Stretching zero-point energy of 4-bromocyclopentene

Consider the 7 bonds to hydrogen of 4-bromocyclopentene (SMILES BrC1CC=CC1), leaving out all other motion: 1 is C–H (1.095 Å, a = 1.96 Å⁻¹); 2 and 3 are C–H (1.108 Å, a = 1.98 Å⁻¹); 4 and 5 are C–H (1.101 Å, a = 1.95 Å⁻¹); 6 and 7 are C–H (1.093 Å, a = 1.91 Å⁻¹). With Δrᵢ a bond's extension and aᵢ its Morse parameter, let xᵢ = aᵢΔrᵢ ∈ ℝ, pᵢ = −i∂/∂xᵢ and yᵢ = 1 − exp(−xᵢ). Wilson's kinetic matrix and B3LYP/def2-SVP force constants, rounded and without couplings under 0.4%, give symmetric matrices g and f. In cm⁻¹, H = p·gp + y·fy, with

p·gp = 69.7p₁² + 71.1(p₂² + p₃²) + 68.9(p₄² + p₅²) + 66.1(p₆² + p₇²) − 3.1(p₂p₄ + p₃p₅),
y·fy = 35600y₁² + 32000(y₂² + y₃²) + 35000(y₄² + y₅²) + 38800(y₆² + y₇²) + 650(y₂y₄ + y₃y₅).

Bound its lowest eigenvalue E. All claims are about this model, not about experiment.

Bounds, including any figure marked "at least", are rounded outwards (lower ones down, upper ones up); within lower bounds, ε and d·η/2 are rounded up, and the bonds' energies down. The percentages below come from the printed numbers.

Uncoupled, each bond would be a Morse oscillator with energy √(gᵢᵢfᵢᵢ) − gᵢᵢ/4, in all 1557.79562 + 2·1490.60161 + 2·1535.67551 + 2·1584.93683 = 10780.22352. Since |2gᵢⱼpᵢpⱼ| ≤ ε(gᵢᵢpᵢ² + gⱼⱼpⱼ²) for ε = |gᵢⱼ|/√(gᵢᵢgⱼⱼ), and likewise for f, paying for the cross terms leaves the shares (1, 0.977, 0.977, 0.977, 0.977, 1, 1) of the gᵢᵢ and (1, 0.99, 0.99, 0.99, 0.99, 1, 1) of the fᵢᵢ. So E ≥ 1557.79 + 2·1466.08 + 2·1510.41 + 2·1584.93 = 10680.63, and with one quantum in bond 2 the next level is at least 13508.62.

Completing a square with any vector field F(x) gives p·gp ≥ div F − F·g⁻¹F. Take F = N(y − η) for a matrix N with diagonal d, so that div F = Σdᵢ(1 − yᵢ), and put η = f⁻¹d/2. What remains is a quadratic form, and

E ≥ tr N − d·η/2 whenever f − Nᵀg⁻¹N ⪰ 0.

For N = diag(1575.2, 1498.6, 1498.6, 1543.2, 1543.2, 1601.4, 1601.4) that matrix has the pivots 0.932, 398, 398, 2.53, 2.53, 3.00, 3.00, and E ≥ 10861.6 − 118.92. The choice N = √(gf) makes the matrix vanish. Its trace is half the sum of the harmonic frequencies 3012.5, 3012.5, 3109.3, 3109.3, 3150.4, 3202.9, 3202.9, which before their rounding is at least 10899.9219. It has d = (1575.22, 1508.18, 1508.18, 1552.71, 1552.71, 1601.46, 1601.46) and η = (0.0221, 0.0233, 0.0233, 0.0220, 0.0220, 0.0206, 0.0206), whose unrounded values give d·η/2 ≤ 119.7843.

From above, take the product of exp(−bᵢ(1 − mᵢ)xᵢ + bᵢyᵢ), with b = (22.6, 21.21, 21.21, 22.54, 22.54, 24.23, 24.23) and means ⟨y⟩ = m = (0.0221, 0.0233, 0.0233, 0.022, 0.022, 0.0206, 0.0206). Its energy is 5330.548 (kinetic) + 5330.741 (variances) + 119.609 (m·fm). Ritz's method multiplies it by polynomials in y. Each distance below is to the best opposite bound, 10780.143647 or 10780.143648, relative to the anharmonic correction 119.7843.

method | bound | distance | time
N diagonal | ≥ 10742.68 | 31% | 20 ms
N on bonds that meet (11 entries) | ≥ 10780.1376 | 0.0050% | 30 ms
N full (49 entries) | ≥ 10780.1376 | 0.0050% | 10 ms
degree 0 (1 function) | ≤ 10780.90 | 0.63% | 30 ms
degree 2 (36 functions) | ≤ 10780.156 | 0.010% | 50 ms
degree 4 (330 functions) | ≤ 10780.143660 | 1.1×10⁻⁵% | 50 ms
degree 6 (1716 functions) | ≤ 10780.143648 | 8.3×10⁻⁷% | 100 ms

Temple's inequality, with the variance 0.0009672 at degree 6 and the next level's bound 13508.62, gives E ≥ 10780.143647. That beats the full N. So 10780.143647 ≤ E ≤ 10780.143648 for 4-bromocyclopentene, and the uncoupled value is too high by at least 0.079.

Forcing some entries of N to zero, and maximizing its trace again, shows what the 5 kinds of pair with the largest |NᵢⱼNⱼᵢ| are worth; the loss is the fall in the lower bound. Couplings are relative to the geometric mean of the diagonal, and the correlation of the y's is the Ritz state's.

pairs | bonds | in g | in f | correlation | loss
(2,4) (3,5) | C–H, C–H | −0.022 | 0.010 | −0.016 | 37
(1,2) (1,3) | C–H, C–H | 0 | 0 | 0.000 | <0.3
(1,4) (1,5) | C–H, C–H | 0 | 0 | 0.000 | <0.3
(1,6) (1,7) | C–H, C–H | 0 | 0 | 0.000 | <0.3
(2,3) | C–H, C–H | 0 | 0 | −1×10⁻¹¹ | <0.3

For other masses, recalculate the full N, and the Ritz value at degree 6 with b and m adapted to the new g. A deuteron on bond 1 makes g₁₁ = 37.6 and 10369.903 ≤ E ≤ 10369.910. A deuteron on bond 2 makes g₂₂ = 38.34 and 10387.383 ≤ E ≤ 10387.390. A deuteron on bond 4 makes g₄₄ = 37.12 and 10374.790 ≤ E ≤ 10374.797. A deuteron on bond 6 makes g₆₆ = 35.61 and 10361.742 ≤ E ≤ 10361.749. In this model deuterium therefore prefers bond 6 (C–H), by at least 8.1 cm⁻¹.

Gaps and ratios use the printed bounds unless stated. Intermediate decimals and uncertified values are each rounded from full precision. The final lower bound is from Temple's inequality.